# Onsager's bound, improved by the squares of the random-phase approximation: 5 electrons in 5 orbitals of H₂N···H···SH with H1 1.41 Å from N and 1.44 Å from S

The reacting complex H₂N···H···SH, with H1 1.41 Å from N and 1.44 Å from S, in a straight line. Bond lengths in Å: N–H4 1.01. We keep 5 electrons in 5 localized ROHF/6-31G orbitals of the doublet, and freeze the other 22. Filled in the mean field: 1 = σ(N–H4), 2 = σ(H1–S). Half filled: 3 = p(N). Empty: 4 = σ*(N–H4), 5 = σ*(H1–S). The exchange integrals (pq|pq) listed below are rounded up, to keep the repulsion positive.

H = Σ h_pq E_pq + ½ Σ (pq|rs) (E_pq E_rs − δ_qr E_ps), where E_pq = a†_p↑ a_q↑ + a†_p↓ a_q↓. It is defined by these rounded integrals, in millihartree, with h_pq = h_qp and (pq|rs) = (qp|rs) = (rs|pq). Any others are zero.
h11 = −2652, h22 = −2006, h33 = −2119, h44 = −1604, h55 = −1366, h12 = −29, h13 = 29, h14 = −224, h15 = 23, h23 = 183, h24 = −2, h25 = −191, h35 = −123, h45 = 8
(11|11) = 761, (11|22) = 251, (11|33) = 537, (11|44) = 676, (11|55) = 303, (22|22) = 559, (22|33) = 301, (22|44) = 239, (22|55) = 523, (33|33) = 611, (33|44) = 494, (33|55) = 358, (44|44) = 661, (44|55) = 288, (55|55) = 559
(12|12) = 3, (13|13) = 45, (14|14) = 173, (15|15) = 7, (23|23) = 38, (24|24) = 2, (25|25) = 126, (34|34) = 24, (35|35) = 40, (45|45) = 6
(11|12) = 6, (11|13) = −1, (11|14) = 46, (11|15) = −4, (11|23) = −76, (11|24) = −4, (11|25) = 37, (11|34) = 4, (11|35) = 87, (11|45) = 4, (22|12) = −5, (22|13) = −17, (22|14) = 29, (22|15) = −10, (22|23) = 43, (22|24) = 8, (22|25) = 60, (22|34) = −2, (22|35) = −33, (22|45) = −1, (33|12) = 1, (33|13) = 5, (33|14) = 133, (33|15) = 1, (33|23) = −83, (33|24) = −1, (33|25) = 40, (33|34) = 4, (33|35) = 91, (33|45) = 10, (44|12) = 5, (44|13) = −1, (44|14) = 4, (44|15) = −2, (44|23) = −68, (44|24) = −4, (44|25) = 34, (44|34) = 4, (44|35) = 78, (44|45) = 6, (55|12) = −3, (55|13) = −19, (55|14) = 54, (55|15) = −12, (55|23) = 10, (55|24) = 7, (55|25) = 105, (55|34) = −5, (55|35) = −11, (55|45) = 2
(12|13) = −8, (12|14) = −2, (12|15) = −2, (12|23) = −2, (12|24) = 1, (12|25) = −1, (12|34) = −5, (12|35) = 1, (12|45) = −2, (13|14) = 2, (13|15) = 12, (13|24) = −5, (13|25) = −6, (13|34) = 27, (13|45) = 9, (14|23) = −25, (14|24) = 1, (14|25) = 6, (14|35) = 32, (14|45) = 3, (15|24) = −1, (15|25) = −5, (15|34) = 8, (15|35) = 1, (15|45) = 5, (23|24) = 2, (23|25) = −27, (23|34) = 1, (23|35) = −31, (23|45) = −3, (24|34) = −4, (24|35) = −1, (24|45) = −1, (25|34) = −3, (25|35) = 13, (25|45) = 3, (34|35) = −1, (34|45) = 7, (35|45) = 3

Proved bounds are rounded outwards, the gaps between them come from the printed numbers, and a number after “at most” is rounded up. Means, estimates and other approximate numbers below are rounded one at a time, so a list of them can miss its exact total in the last digit, and one that shows as zero may just be small. The bounds and gains that are used to compare choices come from unrounded coefficients, so a proof with rounded ones can differ from them. Choices that are combined are tuned again together, so their gains do not simply add.

The aim is to bound the lowest energy E of 5 electrons from below, by writing H as nonnegative operators plus a one-electron operator. Write E12 for E_pq with p = 1 and q = 2, n1 = E11, T12 = E12 + E21 and |A|² = A†A.

## The repulsion as a sum of squares

Measure the densities from their mean-field values: δn1 = n1 − 2, δn2 = n2 − 2, δn3 = n3 − 1, δn4 = n4 and δn5 = n5. Let X_pq be δn_p for p = q and T_pq for p < q, and W = ½ Σ (pq|rs) X_pq X_rs, summed over p ≤ q and r ≤ s. Then H − W = Σ h_pq E_pq + J − S. Here J is the mean field's Hartree potential less its Hartree energy, and S = ½ Σ (pr|rq) E_pq is the self-interaction:
J = −5625.5 + 2561 n1 + 1921 n2 + 2287 n3 + 2324 n4 + 2010 n5 + 3 T12 − 31 T13 + 283 T14 − 27 T15 − 149 T23 + 7 T24 + 234 T25 + 8 T34 + 199 T35 + 16 T45
S = 494.5 n1 + 364 n2 + 379 n3 + 433 n4 + 369 n5 − 1.5 T12 + 1.5 T13 + 41.5 T14 − 7 T15 − 19.5 T23 + 3 T24 + 65.5 T25 + 7.5 T34 + 36 T35 + 3.5 T45

Completing the square in each X in turn (a Cholesky factorization) writes W as a sum of squares of Hermitian operators, whose weights are all positive: δn1 381, δn2 238, δn3 100, δn4 30, δn5 28, T12 1.4, T13 10, T14 43, T15 1.8, T23 3.2, T24 0.57, T25 10, T34 3.1, T35 3.6, T45 0.65. Dropping W, as Onsager did, leaves
H ≥ −5625.5 − 585.5 n1 − 449 n2 − 211 n3 + 287 n4 + 275 n5 − 24.5 T12 − 3.5 T13 + 17.5 T14 + 3 T15 + 53.5 T23 + 2 T24 − 22.5 T25 + 0.5 T34 + 40 T35 + 20.5 T45
A one-electron operator is least when the lowest eigenvectors of its matrix are filled with two electrons each. Its eigenvalues, rounded down, are −590.3, −457.6, −201.8, 262.1 and 303.9, so E ≥ −5625.5 − 2·590.3 − 2·457.6 − 201.8 = −7923.1. Here and below, weights and slacks are shown rounded, but the weights' signs and the bounds on the eigenvalues were checked in exact arithmetic.

## A trial state

H is small enough to diagonalize numerically, so we use the ground state and its energy to choose a short trial state, allowing up to seven configurations and 26 determinants in all. For an upper bound, mix these configurations, where |2↑↓0↑⟩ means a†_1↑ a†_1↓ a†_2↑ a†_3↓ a†_5↑ acting on the vacuum, and so on:
φ1 = |22↑00⟩
φ2 = |02↑20⟩
φ3 = |20↑02⟩
φ4 = |2↑↑0↓⟩ − 2|2↑↓0↑⟩ + |2↓↑0↑⟩
φ5 = |↑2↑↓0⟩ − 2|↑2↓↑0⟩ + |↓2↑↑0⟩
φ6 = |2020↑⟩
φ7 = |↑20↑↓⟩ − 2|↑20↓↑⟩ + |↓20↑↑⟩
The determinant |22↑00⟩ has the energy −2·2652 − 2·2006 − 2119 + 761 + 559 + 4·251 + 2·537 + 2·301 − 2·3 − 45 − 38 = −7524. By the Slater–Condon rules, the lower triangle of ⟨φi|H + 7524|φj⟩ is
φ1: 0
φ2: 173, 1885
φ3: 126, 0, 1592
φ4: 93, 0, −93, 4272
φ5: −81, 81, 0, 12, 4821
φ6: 27, 0, −119, 141, 0, 1321
φ7: −96, −69, 0, −195, 15, 0, 10161
Take ψ = 100 φ1 − 9 φ2 − 8 φ3 − 2 φ4 + 2 φ5 − 2 φ6 + φ7. Then ⟨ψ|H + 7524|ψ⟩ = −312796 and ⟨ψ|ψ⟩ = 10203, so E ≤ −7524 − 312796/10203 ≤ −7554.6.

## Where the slack is

Dropping W treats every X as if it could stay at zero. But in |22↑00⟩ a transition density T_ia, from an orbital i to an emptier orbital a, has ⟨T_ia²⟩ = n_i − n_a, so the loss should be near ½ Σ (n_i − n_a)(ia|ia) = 0.5·45 + 173 + 7 + 0.5·38 + 2 + 126 + 0.5·24 + 0.5·40 = 381.5. The bounds are in fact about 368.5 apart, of which ⟨W⟩ in ψ is 323.2, and 45.3 is the one-electron operator's mean in ψ above its minimum.

## Squares that nearly vanish on the ground state

The de-excitation E_ia gives zero on the mean-field state, so a square built around it wastes little. With a little T_ia added, w E_ia + c T_ia = (w + c) E_ia + c E_ai has the form of an annihilation operator of the random-phase approximation. For any C = Σ c_pq X_pq and w > 0,
|w E_ia + C|²/w = w E_ai E_ia + ½ (T_ia C + C T_ia) + C²/w + ½ [E_ai − E_ia, C].
The two middle terms come out of W. The commutator is a one-electron operator, by [E_pq, E_rs] = δ_qr E_ps − δ_ps E_rq. The first term has to be paid for by the gap between the two orbitals' levels, which are the coefficients of n_i and n_a in the bound on H above. The operator E_ai E_ia is at most 2, and vanishes if a is empty or i is full, so for any split w = u + v with u, v ≥ 0,
2u (2 − n_i) + 2v n_a − w E_ai E_ia ≥ 0.
Subtracting this from H raises level i by 2u and lowers level a by 2v. For an estimate take C = c T_ia alone. It uses up the term ½ K T_ia² of W, where K = (ia|ia), when c + c²/w = K/2, and its commutator c (n_a − n_i) then gains c for each electron that i has more than a. The levels meet when 2w + 2c reaches their gap Δ, which gives c = KΔ/(2K + 2Δ).

| excitation i → a | K | Δ | c | w | estimated gain |
| --- | --- | --- | --- | --- | --- |
| 1 → 3 | 45 | 374.5 | 20 | 167 | 20 |
| 1 → 4 | 173 | 872.5 | 72 | 364 | 144 |
| 1 → 5 | 7 | 860.5 | 3.5 | 427 | 7 |
| 2 → 3 | 38 | 238 | 16 | 103 | 16 |
| 2 → 4 | 2 | 736 | 1 | 367 | 2 |
| 2 → 5 | 126 | 724 | 53.7 | 308 | 107 |
| 3 → 4 | 24 | 498 | 11 | 238 | 11 |
| 3 → 5 | 40 | 486 | 18 | 225 | 18 |

Excitations that share an orbital have to share its distance from the Fermi level, so begin with the best set that share none, leaving out any that gains under a tenth as much as the largest. That is 1 → 4 and 2 → 5, for an estimated gain of 251. Once T_ia² is used up, W can stay positive only if its other terms with T_ia go too. So each further X_pq enters C with about (ia|pq)/(1 + 2c/w), less whatever any other squares already take of that coupling. Since all the levels have to fit around one Fermi level, we take w and its split into u and v from a numerical optimization of every coefficient, and then tune them to suit this rule for C.

For 1 → 4 take u = 120 and v = 200:
480 − 240 n1 + 400 n4 − 320 E41E14 ≥ 0
|320 E14 + C14|²/320 ≥ 0, with C14 = 70.7 T14 + 32 δn1 + 20 δn2 + 92 δn3 + 3 δn4 + 37 δn5 − T12 + T13 − 17 T23 + T24 + 2.9 T25 + 22 T35 + 2 T45
½ [E41 − E14, C14] = −70.7 n1 + 70.7 n4 − 0.5 T12 + 14.5 T14 − T15 − 0.5 T24 + 0.5 T34

For 2 → 5 take u = 0 and v = 120:
240 n5 − 120 E52E25 ≥ 0
|120 E25 + C25|²/120 ≥ 0, with C25 = 45.3 T25 + 21 δn1 + 34 δn2 + 22 δn3 + 19 δn4 + 59 δn5 − T12 − 3 T13 + 1.1 T14 − 3 T15 − 15 T23 − 2 T34 + 7 T35 + 2 T45
½ [E52 − E25, C25] = −45.3 n2 + 45.3 n5 + 1.5 T12 − 0.5 T15 − 3.5 T23 − T24 − 12.5 T25 − 7.5 T35

Subtract all these nonnegative operators from H. An exact Cholesky factorization confirms that what remains of W is still a sum of squares. Its terms in the T_ia² are roughly
22 T13² + 0.17 T14² + 3.4 T15² + 16 T23² + 1.0 T24² + 0.57 T25² + 12 T34² + 18 T35²
Dropping it leaves
H ≥ −6105.5 − 274.8 n1 − 403.7 n2 − 211 n3 − 183.7 n4 − 10.3 n5 − 25.5 T12 − 3.5 T13 + 3 T14 + 4.5 T15 + 57 T23 + 3.5 T24 − 10 T25 + 47.5 T35 + 20.5 T45
Its eigenvalues, rounded down, are −424.3, −273.1, −203.8, −185 and 2.5, so E ≥ −6105.5 − 2·424.3 − 2·273.1 − 203.8 = −7704.1.

The lower bound is at most 149.5 below the upper bound. Evaluating each nonnegative part in ψ shows where that slack lies.

| part | slack |
| --- | --- |
| the bound on E41E14 | 6.7 |
| the square for 1 → 4 | 9.1 |
| the bound on E52E25 | 2.3 |
| the square for 2 → 5 | 18.8 |
| what remains of W | 74.3 |
| the one-electron part | 38.3 |

## What to add next

- A square for another excitation takes its exchange integral out of W, but competes for the same gaps.
- The bound on E_ai E_ia is loose when both electrons have moved from i to a. Squares of pair operators can put that slack to use. A plain square leaves a loss of K − 2c = K²/(K + Δ), which is roughly twice the pair's true correlation energy, so they should win back about half of that.
- Any sum q of the δn is an integer, so q(q + 1) ≥ 0 and q(q − 1) ≥ 0. Subtracting a multiple of the first spends some of W to lower those orbitals' levels, and of the second to raise them, which can leave more room for u and v.
- A leftover term in T_ia lets the one-electron part mix i and a without paying any repulsion. Centring the squares on another density adds that density's potential, which can cancel the term.

With every coefficient optimized numerically, the inequalities used so far would give about −7701.8. The table has a selection of candidates. Of the other excitations, we try only the five with the largest estimated gains. The last column is how much each candidate would add to that, optimized in the same way (computed, not proved).

| candidate | evidence | gain |
| --- | --- | --- |
| a square for 1 → 3 | what remains of W's T13² term is 23 in ψ, and level 3 is now 64 above level 1 | 12.8 |
| a square for 1 → 5 | what remains of W's T15² term is 7 in ψ, and level 5 is now 265 above level 1 | 7.6 |
| a square for 2 → 3 | what remains of W's T23² term is 16 in ψ, and level 3 is now 193 above level 2 | 23.9 |
| a square for 3 → 4 | what remains of W's T34² term is 12 in ψ, and level 4 is now 27 above level 3 | 7.6 |
| a square for 3 → 5 | what remains of W's T35² term is 18 in ψ, and level 5 is now 201 above level 3 | 26.8 |
| pair squares for 1 → 4 | ½ K²/(K + Δ) ≈ 14.3 | 12.5 |
| pair squares for 2 → 5 | ½ K²/(K + Δ) ≈ 9.3 | 10.5 |
| a downward shift of levels 1 and 4 | now at −275 and −184 | 0.0 |
| an upward shift of levels 1 and 4 | now at −275 and −184 | 0.0 |
| a downward shift of level 3 | now at −211 | 0.0 |
| an upward shift of level 3 | now at −211 | 0.2 |
| new centres | T23 has the coefficient 57, and level 3 is now 193 above level 2 | 6.3 |

Go through the best candidates in order of gain, keeping each that still adds enough to those already kept, up to three now and two more in a second and last round. What counts as enough is set afresh in each round, from its best gain and the distance to the upper bound. Take a square for 3 → 5, a square for 2 → 3 and a square for 1 → 3, for a bound of about −7642.6.

After that the others would add: a square for 1 → 5, 3.0; a square for 3 → 4, 7.0; pair squares for 1 → 4, 13.6; pair squares for 2 → 5, 10.4; a downward shift of levels 1 and 4, 0.0; an upward shift of levels 1 and 4, 0.0; a downward shift of level 3, 0.0; an upward shift of level 3, 0.0; new centres, 9.8.

Take pair squares for 1 → 4 and pair squares for 2 → 5 as well, for a bound of about −7618.5.

## The improved proof

Start again from Onsager's form of H, with new weights and with operators D in place of the C. The weights are found as before, and the D follow the same rule as the C. With that rule and the rounding, the proof can fall short of the optimized bound.

With the pair operator P_p = a_p↓ a_p↑, the bound on E_ai E_ia still holds after subtracting 2u |P_i†|² + 2v |P_a|². Put in their place 2u |P_i† + t P_a†|² + 2v |P_a + t P_i|², which nearly vanish if −t is near the amplitude for moving the pair from i to a. Since 2 (P_a†P_i + P_i†P_a) = T_ia² − 2 E_ai E_ia + n_a − n_i, 2|P_i|² ≤ n_i and 2|P_a†|² ≤ 2 − n_a, that gives
2u (2 − n_i) + 2v n_a + ½ s (T_ia² + n_a − n_i) + u t² (2 − n_a) + v t² n_i − w E_ai E_ia ≥ 0,
where s = 2 (u + v) t and w = u + v + s. We round u t² and v t² up.

For 1 → 4 take u = 76, v = 200 and s = 69, so that t ≈ 0.13:
306.4 − 183.3 n1 + 433.3 n4 + 34.5 T14² − 345 E41E14 ≥ 0
|345 E14 + D14|²/345 ≥ 0, with D14 = 45.7 T14 + 32.1 δn1 + 24.7 δn2 + 101 δn3 − 0.9 δn4 + 43 δn5 − 1.6 T12 + 1.5 T13 − 17.6 T23 + 0.9 T24 + 3.1 T25 + 22 T35 + 2.2 T45
½ [E41 − E14, D14] = −45.7 n1 + 45.7 n4 − 0.45 T12 + 16.5 T14 − 1.1 T15 − 0.8 T24 + 0.75 T34

For 2 → 5 take u = 0, v = 90 and s = 39, so that t ≈ 0.22:
−15.2 n2 + 199.5 n5 + 19.5 T25² − 129 E52E25 ≥ 0
|129 E25 + D25|²/129 ≥ 0, with D25 = 34.1 T25 + 19.7 δn1 + 41.8 δn2 + 21 δn3 + 18.4 δn4 + 69.6 δn5 − 0.8 T12 − 3.4 T13 + 1.2 T14 − 3.2 T15 − 14.7 T23 + 0.1 T24 − 1.7 T34 + 6 T35 + 1.9 T45
½ [E52 − E25, D25] = −34.1 n2 + 34.1 n5 + 1.6 T12 − 0.4 T15 − 3 T23 − 0.95 T24 − 13.9 T25 − 7.35 T35 + 0.05 T45

For 3 → 5 take u = 0 and v = 86:
172 n5 − 86 E53E35 ≥ 0
|86 E35 + D35|²/86 ≥ 0, with D35 = 14.7 T35 + 52.7 δn1 − 22.8 δn2 + 48.9 δn3 + 49.7 δn4 − 13.3 δn5 + 0.6 T12 + 2.7 T14 + 0.9 T15 − 13.2 T23 − 0.5 T24 + 2 T25 − 0.6 T34 + 1.6 T45
½ [E53 − E35, D35] = −14.7 n3 + 14.7 n5 − 0.45 T13 − T23 − 6.6 T25 − 0.8 T34 + 31.1 T35 − 0.3 T45

For 2 → 3 take u = 40 and v = 0:
160 − 80 n2 − 40 E32E23 ≥ 0
|40 E23 + D23|²/40 ≥ 0, with D23 = 11.1 T23 − 33.3 δn1 + 30.7 δn2 − 33.8 δn3 − 31.1 δn4 + 16.7 δn5 − 1.4 T12 − 0.2 T13 − T14 − 0.3 T15 + 1.2 T24 − 2.3 T25 + 0.4 T34 − 6.1 T35 − 1.2 T45
½ [E32 − E23, D23] = −11.1 n2 + 11.1 n3 + 0.1 T12 − 0.7 T13 + 32.25 T23 − 0.2 T24 + 3.05 T25 + 0.6 T34 − 1.15 T35

For 1 → 3 take u = 31 and v = 0:
124 − 62 n1 − 31 E31E13 ≥ 0
|31 E13 + D13|²/31 ≥ 0, with D13 = 15 T13 − 0.3 δn1 − 7.4 δn2 + 2.5 δn3 − 0.2 δn4 − 7.9 δn5 − 4.1 T12 + 0.1 T14 + 6 T15 − 0.2 T23 − 2.5 T24 − 0.4 T25 + 13.6 T34 + 4.6 T45
½ [E31 − E13, D13] = −15 n1 + 15 n3 + 0.1 T12 − 1.4 T13 − 6.8 T14 − 2.05 T23 + 0.05 T34 + 3 T35

Subtract all these nonnegative operators from H. An exact Cholesky factorization confirms that what remains of W is still a sum of squares. Its terms in the T_ia² are roughly
0.14 T13² + 0.13 T14² + 2.2 T15² + 0.22 T23² + 0.76 T24² + 0.17 T25² + 6.0 T34² + 0.18 T35²
Dropping it leaves
H ≥ −6215.9 − 279.5 n1 − 308.6 n2 − 222.4 n3 − 192 n4 − 145.3 n5 − 25.85 T12 − 0.95 T13 + 7.8 T14 + 4.5 T15 + 27.3 T23 + 3.95 T24 − 5.05 T25 − 0.1 T34 + 14.4 T35 + 20.75 T45
Its eigenvalues, rounded down, are −329.5, −269.2, −215.8, −198.4 and −135.1, so E ≥ −6215.9 − 2·329.5 − 2·269.2 − 215.8 = −7629.1.

The lower bound is at most 74.5 below the upper bound. Evaluating each nonnegative part in ψ shows where that slack lies.

| part | slack |
| --- | --- |
| the bound on E41E14 | 2.3 |
| the square for 1 → 4 | 1.9 |
| the bound on E52E25 | 4.1 |
| the square for 2 → 5 | 8.4 |
| the bound on E53E35 | 1.8 |
| the square for 3 → 5 | 3.3 |
| the bound on E32E23 | 0.8 |
| the square for 2 → 3 | 4.0 |
| the bound on E31E13 | 0.8 |
| the square for 1 → 3 | 13.2 |
| what remains of W | 14.9 |
| the one-electron part | 18.7 |
| rounding of the total and of the rows above | 0.3 |

## Result

So −7629.1 ≤ E ≤ −7554.6 is proved for this Hamiltonian. The window is 74.5 millihartree wide, against the 30.6 by which the upper bound lies below the mean-field determinant. Diagonalizing in floating point gives E ≈ −7556.3, which isn't part of the proof.